Sturmian bounds for H₁₀⁹⁺ as a piece of the honeycomb lattice

Nuclei 1–10, each of charge 1, are fixed in the xy plane at (0,1), (0,3), (2,1), (2,3), (3,0), (3,2), (3,4), (5,2), (6,1) and (6,3), with x in units of 0.6 and y in units of 0.6√3. An electron in ℝ³, at distances r₁, …, r₁₀ from them, has H = −½Δ − 1/r₁ − … − 1/r₁₀ in atomic units. We enclose its ground energy E.

Bounds are rounded outwards (lower ones down, upper ones up), and the ratios Mv/v up for E's lower bound and down for its upper one. Gaps and percentages of −E come from the printed bounds.

The point group D₃h makes the sites within {1,2,5,7,9,10} and {3,4,8} equivalent. The table gives the distances Rᵢⱼ, the potential of the other charges Zⱼ, and ⟨H⟩ (rounded up) in each nucleus's own 1s orbital. Distances, overlaps and matrices are shown rounded, but used unrounded.
site | to 1,2,5,7,9,10 | to 3,4,8 | to 6 | Σ Zⱼ/Rᵢⱼ | 1s energy
1 | 2.08 (×2), 3.6 (×2), 4.16 | 1.2, 2.4, 3.17 | 2.08 | 3.80 | −4.05
3 | 1.2 (×2), 2.4 (×2), 3.17 (×2) | 2.08 (×2) | 1.2 | 4.93 | −4.85
6 | 2.08 (×6) | 1.2 (×3) | – | 5.39 | −5.24
Site 6 gives E ≤ −5.24, and merging all 10 units of charge gives E ≥ −50.

In the inner product of −½Δ + k²/2, k/rᵢ = Σₙ Pᵢₙ/n, where Pᵢₙ projects on the n² Sturmians of shell n about site i (hydrogen orbitals, all with exponent k). So H ≥ −k²/2 exactly when K = Σ ZᵢPᵢₙ/n is at most k (Birman–Schwinger). Past shell N, replacing 1/n by 1/(N+1) raises K and gives a lower bound on E, while replacing it by 0 gives an upper bound. As Σₙ Pᵢₙ = 1, either leaves a finite matrix.

For N = 1, K ≤ 5 + ½Σ ZᵢPᵢ₁, and that sum's nonzero eigenvalues are those of Mᵢⱼ = S(Rᵢⱼ)Zⱼ, with the overlap S(R) = (1+kR)e^(−kR). For a positive v, the top one lies between the least and greatest (Mv)ᵢ/vᵢ (Collatz–Wielandt). At k = 5.6, S(1.2) = 0.0093 and the rest are under 0.0005. With v = 1 the greatest ratio is 1.029. So K ≤ 5 + 1.029/2 ≤ 5.6, and E ≥ −15.68.
For the upper bound, K ≥ Σ ZᵢPᵢ₁. At k = 1.95, S(1.2) = 0.322, S(2.08) = 0.088, S(2.4) = 0.053, S(3.17) = 0.015, S(3.6) = 0.0072 and S(4.16) = 0.0027. Here are M, with its columns summed over equivalent sites, and a v:
M | 1,2,5,7,9,10 | 3,4,8 | 6 | v | Mv/v
1 | 1.193 | 0.389 | 0.088 | 2 | 1.951
3 | 0.778 | 1.176 | 0.322 | 3 | 2.123
6 | 0.527 | 0.965 | 1 | 4 | 1.987
So K reaches 1.951 ≥ 1.95, and E ≤ −1.90125.

More shells, with k tuned, give these bounds in interval arithmetic. Only functions invariant under D₃h are needed, as the ground state is positive.
N | functions | tail 10/(N+1) | lower | upper | gap/(−E) | time
1 | 3 | 5 | −15.2 | −1.9 | 231% | 30 ms
2 | 9 | 10/3 | −8.40 | −3.05 | 93% | 20 ms
3 | 21 | 5/2 | −6.48 | −4.06 | 42% | 10 ms
4 | 40 | 2 | −5.97 | −4.86 | 19% | 20 ms
6 | 106 | 10/7 | −5.79 | −5.63 | 2.8% | 30 ms
8 | 221 | 10/9 | −5.763 | −5.729 | 0.59% | 80 ms
12 | 650 | 10/13 | −5.7549 | −5.7466 | 0.14% | 0.6 s
16 | 1434 | 10/17 | −5.7532 | −5.7496 | 0.063% | 6.9 s
18 | 1992 | 10/19 | −5.7529 | −5.7503 | 0.045% | 8.4 s
From N = 12 to 18 the gap falls like N^−2.9. The upper bound passes site 6's −5.24 by N = 6. An uncertified Ritz calculation in 430 Gaussians gives −5.7518.

A cut only misprices the weight beyond it. Here, uncertified, are the N = 18 trial state's weights ⟨Pᵢₙ⟩ in percent, the Gaussians' ⟨1/rᵢ⟩ = −∂E/∂Zᵢ, and the same derivative of the N = 2 lower bound.
site | n=1 | 2 | 3 | 4 | 5 | 6 | n>6 | ⟨1/rᵢ⟩ | at N=2
1 | 1.1 | 5.4 | 16.1 | 27.1 | 26.5 | 15.1 | 8.7 | 0.498 | 1.31
3 | 12.3 | 23.3 | 29.9 | 23.0 | 8.2 | 1.7 | 1.6 | 0.838 | 1.70
6 | 38.1 | 38.3 | 17.5 | 5.0 | 0.5 | 0.2 | 0.4 | 1.29 | 2.09
So ⟨−½Δ⟩ ≈ −5.752 + 6×0.498 + 3×0.838 + 1.29 ≈ 1.0. Cutting only some sites from 12 shells to 2 drops the lower bound from −5.755 to −7.496 for {1,2,5,7,9,10} (30% of −E), −6.018 for {3,4,8} (4.6%) and −5.770 for {6} (0.26%).

Multiplying every length by t, at N = 12, with the nuclear repulsion U ≥ 21.49/t:
t | E | gap/(−E) | E + U at least
0.25 | [−16.4587, −16.4549] | 0.023% | 69.5
0.5 | [−9.9803, −9.9753] | 0.050% | 32.9
0.75 | [−7.2643, −7.2579] | 0.088% | 21.3
1 | [−5.7549, −5.7466] | 0.14% | 15.7
1.25 | [−4.790, −4.779] | 0.23% | 12.4
1.5 | [−4.118, −4.104] | 0.34% | 10.2
2 | [−3.245, −3.223] | 0.68% | 7.50
E rises with t (Lieb–Simon), so each row's lower bound holds out to the next, starting from −50 at t = 0. That keeps E + U above hydrogen's −0.5 for all t ≤ 2.